Model of an ion on sidebands of two modes with a Stark term and a Kerr term: bounds on ⟨σz⟩

A doublet (σz = ±1, σ₊ = σ₋† = |↑⟩⟨↓|) couples to untruncated oscillators a and b. In units of a's quantum,
H = a†a + 0.5b†b + σz − 0.5σz a†a + 0.1a†²a² + 0.6(a²σ₊ + a†²σ₋) + 0.4(b†σ₊ + bσ₋).
Enclose ⟨σz⟩ in the lowest of the states that H connects to |0,0,↑⟩ (no quanta in a, none in b).

Bounds are rounded outwards (lower ones down, upper ones up), and pivots are rounded down. Widths come from the printed numbers.

bσ₋ annihilates |0,0,↑⟩, and a†²σ₋ and b†σ₊ alternately generate |0,0,↑⟩, |2,0,↓⟩, |2,1,↑⟩, |4,1,↓⟩, |4,2,↑⟩, …. In this chain d(n) = ⟨n|H|n⟩ and β(n) = ⟨n−1|H|n⟩², counting sites from 0.
|2j,j,↑⟩: d(2j) = 2j + 0.5j + 1 − 0.5(2j) + 0.1(2j)(2j−1) = 0.4j² + 1.3j + 1, β(2j) = 0.16j.
|2j+2,j,↓⟩: d(2j+1) = (2j+2) + 0.5j − 1 + 0.5(2j+2) + 0.1(2j+2)(2j+1) = 0.4j² + 4.1j + 2.2, β(2j+1) = 0.36(2j+2)(2j+1).
Thus d = 1, 2.2, 2.7, 6.7, 5.2, 12, 8.5, 18.1, … and β = 0, 0.72, 0.16, 4.32, 0.32, 10.8, 0.48, 20.16, ….

The lowest state is a trial state for H + εσz, whose lowest level therefore obeys E(ε) ≤ E(0) + ε⟨σz⟩. So E(0) is needed from above, and E(±ε) from below. The state ψ = (20, −11, 3, −1) has Σψ² = 531 and Σdψ² = 400 + 266.2 + 24.3 + 6.7 = 697.2, and the links subtract 2(220√0.72 + 33√0.16 + 3√4.32) ≥ 412.223, so ⟨H⟩ ≤ (697.2 − 412.223)/531 ≤ 0.5367. Its own value of σz, (400 − 121 + 9 − 1)/531 ≈ 0.540, is no bound.

For ε = 0.05, d(2j) = 0.4j² + 1.3j + 1.05 and d(2j+1) = 0.4j² + 4.1j + 2.15. For any weight q > 0, a link can lower the energy by at most qψ(n)² + (β/q)ψ(n−1)², by a completed square. So H ≥ diag R, with R(n) = d(n) − q(n) − β(n+1)/q(n+1) and q(0) = 0. The weights q(2j) = 1.25j and q(2j+1) = 1.25(2j+2) give
R(2j) = 0.4j² + 1.3j + 1.05 − 1.25j − 0.288(2j+1) = 0.4j² − 0.526j + 0.762,
R(2j+1) = 0.4j² + 4.1j + 2.15 − 1.25(2j+2) − 0.128 = 0.4j² + 1.6j − 0.478.
Beyond site 3, R(n) ≥ R(4) = 1.31 ≥ x = 0.5626, so there the pivots of H − x, eliminated inwards by p(n) = d(n) − x − β(n+1)/p(n+1), are at least q(n). From q(4) = 2.5, rounding down:
p(3): 6.0874 − 0.32/2.5 → 5.9594
p(2): 2.1874 − 4.32/5.9594 → 1.4624
p(1): 1.5874 − 0.16/1.4624 → 1.4779
p(0): 0.4874 − 0.72/1.4779 → 0.0002
All are positive, so E(0.05) ≥ 0.5626.

For ε = −0.05, d(2j) = 0.4j² + 1.3j + 0.95 and d(2j+1) = 0.4j² + 4.1j + 2.25. The same q gives R(2j) = 0.4j² − 0.526j + 0.662 and R(2j+1) = 0.4j² + 1.6j − 0.378. Beyond site 3, R(n) ≥ R(4) = 1.21 ≥ x = 0.5082, and from q(4) = 2.5:
p(3): 6.2418 − 0.32/2.5 → 6.1138
p(2): 2.1418 − 4.32/6.1138 → 1.4352
p(1): 1.7418 − 0.16/1.4352 → 1.6303
p(0): 0.4418 − 0.72/1.6303 → 0.0001
So E(−0.05) ≥ 0.5082.

Hence ⟨σz⟩ ≥ (0.5626 − 0.5367)/0.05 = 0.518 and ⟨σz⟩ ≤ (0.5367 − 0.5082)/0.05 = 0.57. With more digits in the energies:
last site kept | ε | lower | upper | width/range of σz
1 | ±0.1 | 0.21 | 0.86 | 0.33
1 | ±0.01 | −2.32 | 3.38 | 2.9
1 | ±0.001 | −27.9 | 29.0 | 28
3 | ±0.1 | 0.506 | 0.580 | 0.037
3 | ±0.01 | 0.516 | 0.574 | 0.029
3 | ±0.001 | 0.29 | 0.80 | 0.26
7 | ±0.1 | 0.509 | 0.578 | 0.035
7 | ±0.01 | 0.5417 | 0.5486 | 0.0035
7 | ±0.001 | 0.54482 | 0.54551 | 3.5e-4

The curvature −E″(0) ≈ 0.68 adds about 0.68|ε| to the width at small ε, while errors in the energies are divided by |ε|. From the row with last site 7 and ε = ±0.001, 0.54482 ≤ ⟨σz⟩ ≤ 0.54551.